Rydberg blockade on a 20-site patch of the kagome lattice, at detuning Δ = 0.5

20 atoms sit on a triangular grid of spacing 1 (dots are empty):
   .   1   2   3   .
 .   4   .   5   .
   6   7   8   9  10
11   .  12   .  13
  14  15  16  17   .
 .  18   .  19   .
   .  20   .   .   .
A radius of 2.3 blockades 87 pairs. No such pair may be doubly excited. In units of half the Rabi frequency, H = −Σ σˣᵢ − Δk on the allowed configurations, where k counts excited atoms and Δ = 0.5. Bound the lowest energy E₀.

Bounds, including those on Hψ/ψ, ⟨k⟩ and the cliques' levels, are rounded outwards (lower ones down, upper ones up). Widths come from the printed bounds.

Keeping the blockade only inside the cliques {1,2,3,5}, {4}, {6,7,11,12,14,15}, {8,9,10,13,17}, {16,18,19,20} enlarges the space, which can only lower the energy. Each clique is then a superatom whose drive grows as √size, with lowest level −(0.5 + √(0.25 + 4×6))/2 > −2.713, −(0.5 + √(0.25 + 4×5))/2 = −2.5, −(0.5 + √(0.25 + 4×4))/2 > −2.266 and −(0.5 + √(0.25 + 4×1))/2 > −1.281, so E₀ ≥ −2.713 − 2.5 − 2×2.266 − 1.281 = −11.026.

Off-diagonal elements are ≤ 0, so E₀ ≥ min Hψ/ψ for any ψ > 0 (Barta). The N(k) configurations with k excitations leave at most F(k) atoms free to be excited. Take ψ = 0.5ᵏ. Then Hψ/ψ (last column) is lowest for an excited set that leaves the most free:
k | N | such a set | its free atoms | F | −k/0.5 − 0.5k − 0.5F ≥
0 | 1 | {} | {1…20} | 20 | −10
1 | 20 | {20} | {1…13,17} | 14 | −9.5
2 | 103 | {2,10} | {6,11,12,14,15,16,18,19,20} | 9 | −9.5
3 | 153 | {1,11,20} | {9,10,13,17} | 4 | −9.5
4 | 48 | {1,9,11,19} | {} | 0 | −10
So this ψ gives E₀ ≥ −10.00. From above, ψ = 0.45ᵏ weights the rows by N×0.2025ᵏ ≈ 1, 4.05, 4.22, 1.27, 0.0807. The unrounded weights give ⟨k⟩ ≥ 1.565, so E₀ ≤ −(0.5 + 2/0.45)⟨k⟩ ≤ −7.73.

Now let ψ be any function of k. Barta gives E₀ ≥ −9.57 if every ratio r(k) = ψ(k+1)/ψ(k) has F(k)r(k) ≤ 9.57 − 0.5k − k/r(k−1). Rounding each down:
  r(0) = 9.57/20 → 0.478
  r(1) = (9.57 − 0.5 − 1/0.478)/14 → 0.498
  r(2) = (9.57 − 1 − 2/0.498)/9 → 0.505
  r(3) = (9.57 − 1.5 − 3/0.505)/4 → 0.532
and finally 9.57 − 2 − 4/0.532 ≈ 0.051 ≥ 0. This is a tridiagonal eigenproblem with squared off-diagonals (k+1)F(k) = 20, 28, 27, 16. Rayleigh's upper bound replaces F(k) by its mean (k+1)N(k+1)/N(k), giving 20, 2²×103/20 ≈ 20.6, 3²×153/103 ≈ 13.4, 4²×48/153 ≈ 5.02.

Barta's and Rayleigh's bounds, each optimized separately, with parameters counted after symmetry and widths relative to the 6.0471 that driving provably gains below −2:
  ψ(k), from the two tridiagonal eigenvalues (4 parameters): [−9.5605, −7.8035], 29%
  a factor per excited atom (20 parameters): [−9.8297, −7.9788], 31%
  × a function of k (23 parameters): [−8.8635, −8.0036], 14%
  × a factor per free atom (43 parameters): [−8.2384, −8.0433], 3.2%
  × pair factors at distance 2 in the blockade graph (116 parameters, 0.2 s): [−8.1134, −8.0455], 1.1%
  eigenvector (all 325 configurations): [−8.0472, −8.0471]

Eigenvectors also give E₀ ≥ −7.6106 at Δ = 0.25 and −8.5214 at 0.75. By concavity in Δ, the ground state's ⟨k⟩ lies between 4(8.0471 − 7.6106) = 1.746 and 4(8.5214 − 8.0471) = 1.8972.